The dipole moment μ_z of cyclobutanone from density matrices under an energy cap

Cyclobutanone, C₄H₆O, has the SMILES O=C1CCC1, whose order numbers its heavy atoms. The conformer taken has these (x, y, z) in Å and their images under x → −x: O1 (0, 0, −2.36), C2 (0, 0.05, −1.16), C3 (−1.11, 0.06, −0.09), C4 (0, −0.17, 0.98), H on C3 (−1.88, −0.71, −0.21), H on C3 (−1.60, 1.03, −0.03), H on C4 (0, 0.54, 1.82), H on C4 (0, −1.18, 1.38). Ĥ is the Coulomb Hamiltonian of 8 electrons (30 more are frozen) in 8 orbitals: 12a′² 5a″² 13a′² 6a″² of Hartree–Fock (RHF) in cc-pVDZ, and the lowest 4 of the 12 virtual combinations closest to the STO-3G space. Its rounded integrals define a finite-basis problem, not the continuum one. Energies are in mEh, with totals counted from E(RHF) = −229.813 Eh. The Fock levels are 12a′ −504 (32% on C4), 5a″ −485 (37% on C4), 13a′ −477 (35% on O1), 6a″ −393 (49% on O1), 14a′ 238 (58% on C2), 15a′ 480, 7a″ 538 (44% on C4) and 16a′ 543 (53% on H). Percentages are uncertified weights of orbitals on atoms (all H together) and, below, of vectors in excitations i → a of the RHF determinant (only the largest are listed).

ψ is the lowest of 900 ¹A′ states (in Cs), and A is the dipole moment μ_z, Σqz over all charges q, about the centre of nuclear charge (in D). Operators are projected on these states. Enclose ⟨A⟩ in ψ by semidefinite programs over the 583 elements of the one- and two-electron density matrices, given the electron number N, the spin S and an upper bound U on the energy. Bounds are rounded outwards. Widths are taken from the printed bounds; other table entries, intermediate steps and diagnostics use unrounded values.

The one-electron matrix of A has the rounded eigenvalues −6.05, −5.84, −3.28, −2.09, −1.53, 0.04, 4.25, 5.91, and the frozen electrons add 7.24. Filling the unrounded ones from either end with 4 pairs gives A₋ = −27.3 ≤ A ≤ A₊ = 24.6. Shell by shell, RHF gives 7.241 (frozen electrons) − 2×3.442 (12a′) − 2×3.541 (5a″) + 2×1.122 (13a′) + 2×3.825 (6a″) ≈ 3.17. Every state has ⟨O†O⟩ ≥ 0 for O ~ aa (D), a†a† (Q) and a†a (G), and ⟨O†O + OO†⟩ ≥ 0 for aaa (T1) and a†aa (T2). For O ~ a†a that keep its spin and spatial symmetry, the eigenstate ψ also obeys 13 Brillouin equations ⟨[Ĥ, O]⟩ = 0 (B) and, being the lowest, stability, ⟨[O†, [Ĥ, O]]⟩ ≥ 0 (St). So ⟨A⟩ lies between the extremes of A over all density matrices that pass these tests and have ⟨Ĥ⟩ ≤ U; no gap is needed. With U = −17.73, from full CI, verified dual solutions give these intervals, whose widths are in units of 0.0243, the distance from RHF's 3.1696 to the uncertified true 3.1453:
conditions | largest block | seconds | energy ≥ | ⟨A⟩ | width
D and occupations ≤ 2 | 21 | 0.40 | −1455 | [−11.4, 23.1] | 1400
DQ | 21 | 0.52 | −59 | [0.4, 5.5] | 210
DQG | 34 | 1.0 | −21.7 | [2.3, 4.0] | 70
DQG + B | 34 | 0.94 | −21.7 | [3.00, 3.26] | 11
DQG + T1 + T2 | 260 | 38 | −17.795 | [3.04, 3.25] | 8.6
DQG + T1 + T2 + B | 260 | 34 | −17.795 | [3.133, 3.156] | 0.95

B removes 85% of the DQG width. It cannot raise the energy bound, since the relaxed set is closed under orbital rotations. T1 and T2 take the distance from that bound to U from 3.97 to 0.065, for which a square-root law predicts a width of 1.7×√(0.065/3.97) ≈ 0.22; it is 0.21. Keeping occupations between 0 and 2, DQG + B gives [2.97, 3.33] without D, [2.95, 3.32] without Q and [2.1, 3.8] without G.

On states of this N and S, with the squares O†O sorted by O's spin, the DQG certificates read, with rounded multipliers, A − 2.3 ⪰ 0.0978(U − Ĥ) + squares, whose mean in ψ includes 62% from singlet G, 16% from triplet G and 7.6% from singlet D; and 4.0 − A ⪰ 0.0994(U − Ĥ) + squares, whose mean in ψ includes 63% from singlet G, 15% from triplet G and 7.4% from singlet D. DQG's extreme one-electron density matrices (uncertified) differ most in:
element | of A | at the minimum | in ψ | at the maximum
13a′–14a′ | 2.18 | −0.067 | 0.0002 | 0.075
5a″–7a″ | 2.14 | −0.059 | −0.007 | 0.042
6a″–7a″ | 1.41 | −0.044 | −0.004 | 0.024
13a′–16a′ | 1.32 | −0.031 | 0.001 | 0.033
The minimum has |⟨[Ĥ, O]⟩| = 88 for the rotation of 5a″ into 7a″, and a violated doublet T2 condition, led by a†(5a″) a(6a″) a(7a″). The maximum has |⟨[Ĥ, O]⟩| = 92 for the rotation of 13a′ into 14a′, and a violated doublet T2 condition, led by a†(7a″) a(7a″) a(5a″).

Looser caps give these intervals, beside the extremes over genuine states under the same cap:
cap U | all ¹A′ states (uncertified) | DQG | DQG + B | DQG + B + St
none | – | [−27.3, 24.6] | [−26.6, 20.4] | [−10.7, 13.2]
0 (RHF) | [1.5, 4.8] | [1.3, 5.0] | [2.75, 3.54] | [2.75, 3.54]
−17.5 (CISD) | [2.96, 3.34] | [2.3, 4.0] | [3.00, 3.26] | [3.00, 3.26]
−17.73 (full CI) | [3.108, 3.183] | [2.3, 4.0] | [3.00, 3.26] | [3.00, 3.26]

Under the RHF and CISD caps, DQG + B gives a narrower interval than perfect knowledge of which density matrices belong to states would. With no cap, B and St leave 46% of DQG's interval, and B alone 91%. The RHF value, 3.1696, is first excluded by DQG + T1 + T2 + B, and that proves that correlation in this space lowers ⟨A⟩ by 0.013 to 0.037 D. ⟨A⟩ is positive, as DQ is the first to prove.